A particle in a convex quadrilateral

The vertices are A(0, 0), B(1, 0), C(4, 3) and D(0, 3). Bound the lowest eigenvalue λ of the continuum −∇² with hard walls.

Bounds are rounded outwards (lower ones down, upper ones up), and mean energies are rounded up. Gaps and errors come from the printed bounds.

Each side has a linear function d that vanishes on it, and a point's distance from it is d/|∇d|.

side | function | length | value at (1, 2) | length/distance
AB | d₁ = y | 1 | 2 | 1/2
BC | d₂ = y + 1 − x | 3√2 | 2 | 3
CD | d₃ = 3 − y | 4 | 1 | 4
DA | d₄ = x | 3 | 1 | 3

The area is S = 7.5, the perimeter P = 12.243, and the last column adds up to Q = 10.500. As d₂ + d₃ + d₄ = 4, the inradius is R ≤ 4/(√2 + 1 + 1) ≤ 1.172. With j = 2.4048255… the first zero of J₀, the classical inequalities for convex regions give:

name | inequality | bound
Hersch | λ ≥ (π/2R)² | 1.796
Makai | λ ≥ (πP/4S)² | 1.643
Faber–Krahn | λ ≥ πj²/S | 2.422
Pólya–Szegő | λ ≤ j²Q/2S | 4.049
Pólya | λ ≤ (πP/2S)² | 6.575

Next, |∇ψ|² = (1/5)(∂xψ + 2∂yψ)² + (1/5)(2∂xψ − ∂yψ)². The longest chords in these directions are (3/2)×(1, 2) (between B and (5/2, 3)) and (4/3)×(2, −1) (between D and (8/3, 5/3)). On a chord t×v, the squared derivative along v costs at least π²/t², so λ ≥ π²(4/45 + 9/80) ≥ 1.987.

Barta's bound is the infimum of −∇²φ/φ for a positive φ. With φ = d₂ d₃ d₄ that ratio is

2/(d₂d₃) + 2/(d₂d₄).

Exact Bernstein coefficients on 15 triangles show it to be at least 1.99. At (1, 2), where d = (2, 2, 1, 1), it is 2.000. This bound is below Faber–Krahn's.

Crouzeix–Raviart elements prove λ₂ ≥ 6.20, so Temple's bound is mean − variance/(6.20 − mean). The trial states are d₁d₂d₃d₄ times a polynomial. The mean energy and variance below belong to the polynomial that is best for Temple, and Rayleigh's upper bound has its own.

degree | terms | mean | variance | Temple | Rayleigh | gap/Rayleigh | time
0 | 1 | 3.668 | 8.74 | 0.216 | 3.668 | 94% | 4 ms
1 | 3 | 3.1676 | 1.522 | 2.665 | 3.160 | 16% | 5 ms
2 | 6 | 3.2284 | 0.811 | 2.955 | 3.124 | 5.4% | 6 ms
4 | 15 | 3.339 | 0.750 | 3.076 | 3.098 | 0.71% | 9 ms
6 | 28 | 3.3872 | 0.846 | 3.0864 | 3.0963 | 0.32% | 20 ms
8 | 45 | 3.3587 | 0.771 | 3.0873 | 3.09595 | 0.28% | 30 ms

Lehmann–Goerisch with 381 quintic finite-element functions gives 3.095733 ≤ λ ≤ 3.095735. Measured from the latter, Temple's error at degree 8 is about 39 times Rayleigh's. At B, with 135.0°, ψ grows as r^1.33, but these polynomials as r².